Onsager's bound for 51 line charges in a round harmonic trap

51 classical line charges (or point vortices) move in a plane: 6 of kind A (charge q = 1, stiffness s = 1), 3 of kind B (charge q = 1, stiffness s = 4), 40 of kind C (charge q = 2, stiffness s = 6) and 2 of kind D (charge q = 1, stiffness s = 8). A pair at distance r has the energy −qq′ ln r, and the trap gives each particle qsρ²/2, where ρ is its distance from the centre. Enclose the lowest energy E₀.

Bounds are rounded outwards (lower ones down, upper ones up). Percentage gaps come from the printed bounds.

Onsager's idea is to smear each charge over a disc of radius a. By Newton's theorem that can only lower the repulsions, and it adds the self-energy q²(1/8 − ½ ln a). The result is a charged fluid, whose energy is convex in its density, so it can't lie below the fluid's equilibrium.

The fluid. A layer that encloses the charge y balances at ρ² = y/s, and adds (y/2)(1 − ln(y/s)) per unit charge, whose integral is y²(3/8 − ¼ ln(y/s)). Stiffer kinds lie inside, with empty gaps between them.
kind | y | ρ | energy
D | 0 to 2 | 0 to 0.5 | 2.886
C | 2 to 82 | 0.577 to 3.697 | −1876.846
B | 82 to 85 | 4.528 to 4.61 | −255.335
A | 85 to 91 | 9.22 to 9.539 | −918.068
The total is −3047.363.

Smearing also raises a particle's trap energy by (1/4)qsa². The two costs are least at a² = q/s, when the disc has the fluid's density, and then total q²(3/8 − ½ ln a). The table uses the unrounded a.
kind | a | cost each | cost in all
A | 1 | 0.375 | 2.250
B | 0.5 | 0.72157 | 2.165
C | 0.5774 | 2.59861 | 103.944
D | 0.3536 | 0.89486 | 1.790
Subtracting 110.149 gives E₀ ≥ −3157.52.

The best of 300 numerical descents gives −3157.52 ≤ E₀ ≤ −3150.77. Its particles lie at these ρ:
kind | fluid | crystal | 2a | median distance to the nearest particle of any kind
A | 9.22–9.54 | 6 at 9.35 | 2.00 | 6.06
B | 4.53–4.61 | 3 at 4.53 | 1.00 | 1.51
C | 0.58–3.70 | 7 at 1.03–1.26, 13 at 2.03–2.26, 20 at 3.03–3.27 | 1.15 | 1.00
D | 0.00–0.50 | 2 at 0.26 | 0.71 | 0.52

Overlapping discs account for 2.3% of the gap (uncertified, from unrounded values): 68 CC pairs within 1.15, the closest at 0.97 (2.1%); 2 CD pairs within 0.93, the closest at 0.92 (under 0.1%) and 1 DD pair within 0.71, the closest at 0.52 (0.2%). The rest is the smeared crystal's energy above the fluid's. Relative to Σq² = 171, the gap is 3.9%. Other shapes, each at its best size, do no better:
smearing | lower bound | gap
hollow rings | −3165.8 | 8.8%
Gaussian clouds | −3160.9 | 5.9%
discs of one radius, 0.577 | −3158.54 | 4.5%